Effective mass along ∇z from the ground state's density, in an orthorhombic lattice with space group Pnnm

In the infinite continuum, H = −∇² + (∇²√ρ)/√ρ has ground state √ρ, where

ρ = 1 + 0.3 C₁ − 0.4 C₂ + 0.3 C₃
C₁ = cos x cos y
C₂ = cos y cos z
C₃ = sin x sin y cos z

The coordinates are the phases of the reciprocal basis vectors, in which ∇² = ∂x² + 0.75∂y² + 1.25∂z². For small k along ∇z the lowest band is φ|k|². Bound φ = m/m*, which is also a mean-field condensate's superfluid fraction at this density.

Bounds are rounded outwards (lower ones down, upper ones up). Percentages come from the printed numbers.

For periodic u, the state √ρ exp(iκ(z + u)) has energy κ²J, where J = ⟨ρ|∇(z + u)|²⟩ is a mean over the cell. The best u is exact to order κ², so φ = min J/1.25. Subdividing the cell proves 0.29 ≤ ρ ≤ 1.71, so φ ≥ 0.29. By Cauchy–Schwarz, any conserved current also gives a lower bound. A uniform one gives φ ≥ 1/⟨1/ρ⟩ ≥ 0.91, and straight streamlines (Leggett) the mean of each line's harmonic mean, φ ≥ 0.94. At fixed z, ρ averages to 1, so no u(z) improves on φ ≤ 1.

Any u has a residual r = ∇·ρ∇(z + u), and correcting it would lower J by exactly ⟨r (−∇·ρ∇)⁻¹ r⟩. Replacing ρ there by its extremes puts the minimum between J − R/0.29 and J − R/1.71, where R = ⟨r (−∇²)⁻¹ r⟩. These ten waves are needed, with −∇²f = tf:

wave | t | mean square
f₁ = cos y sin z | 2 | 1/4
f₂ = sin x sin y sin z | 3 | 1/8
f₃ = cos x sin z | 2.25 | 1/4
f₄ = sin 2z | 5 | 1/2
f₅ = cos x cos 2y sin z | 5.25 | 1/8
f₆ = cos 2y sin 2z | 8 | 1/4
f₇ = sin 2x sin 2y sin z | 8.25 | 1/8
f₈ = cos 2x sin 2z | 9 | 1/4
f₉ = sin x sin 2y sin 2z | 9 | 1/8
f₁₀ = cos 2x cos 2y sin 2z | 12 | 1/8

∇z·∇C₁ = 0, ∇z·∇C₂ = −1.25 f₁ and ∇z·∇C₃ = −1.25 f₂. So u = 0 has r = 0.5 f₁ − 0.375 f₂ and R = 0.5²×(1/4)/2 + 0.375²×(1/8)/3 ≈ 0.03711, giving 0.897 ≤ φ ≤ 0.983, which gains nothing from below. Next vary u in f₁ and f₂.

−∇·(C₁∇f₁) = (5/8) f₃ + (11/8) f₅
−∇·(C₂∇f₁) = (5/8) f₄ + f₆
−∇·(C₃∇f₁) = f₉
−∇·(C₁∇f₂) = (19/16) f₇
−∇·(C₂∇f₂) = (5/4) f₉
−∇·(C₃∇f₂) = (5/16) f₄ − (1/2) f₆ − (9/16) f₈ + (3/4) f₁₀

With coefficients c₁ and c₂, J = 1.25 − 0.25 c₁ + 0.09375 c₂ + 0.5 c₁² + 0.375 c₂². Near its minimum, u = 0.25 f₁ − 0.12 f₂ has J ≈ 1.21290 and
r = −0.015 f₂ − 0.046875 f₃ + 0.07375 f₄ − 0.103125 f₅ + 0.082 f₆ + 0.04275 f₇ − 0.02025 f₈ − 0.135 f₉ + 0.027 f₁₀.
Then R ≈ 0.00156 (its largest parts being 35% from f₄, 16% from f₅ and 16% from f₉), so 0.9660 ≤ φ ≤ 0.9696. The best u has the symmetry of ∇z·∇ρ, and all such waves up to a cutoff give:

symmetrized waves in u | J/1.25 ≤ | φ ≥ | φ ≤ | width/(1 − φ) | time
3 with t ≤ 3 | 0.9702 | 0.9663 | 0.9695 | 10% | 0.9 ms
7 with t ≤ 6.75 | 0.9695 | 0.9677 | 0.9692 | 4.8% | 5 ms
16 with t ≤ 11 | 0.96895 | 0.96870 | 0.96891 | 0.67% | 1 ms
36 with t ≤ 18.25 | 0.968866 | 0.968831 | 0.968860 | 0.093% | 1 ms
80 with t ≤ 31 | 0.9688535 | 0.9688517 | 0.9688532 | 0.0048% | 6 ms
176 with t ≤ 50.75 | 0.96885275 | 0.96885268 | 0.96885274 | 0.00019% | 8 ms

So 1.03214860 ≤ m*/m ≤ 1.03214867. Second order in ρ − 1 gives 1 − 0.03711/1.25, which is provably too high, by about 4.7% of 1 − φ. Along ∇x, φ lies in [0.9826, 0.9827], so that direction is lighter. Along ∇y, φ lies in [0.9710, 0.9711], so that direction is lighter.

Changing the modulation gives:

ρ | second order | certified φ
1 + 0.15 C₁ − 0.2 C₂ + 0.15 C₃ | 0.9926 | [0.9924, 0.9925]
1 − 0.4 C₂ + 0.3 C₃ | 0.9703 | [0.9694, 0.9695]
1 + 0.3 C₁ + 0.3 C₃ | 0.9953 | [0.9952, 0.9953]
1 + 0.3 C₁ − 0.4 C₂ | 0.9750 | [0.9738, 0.9739]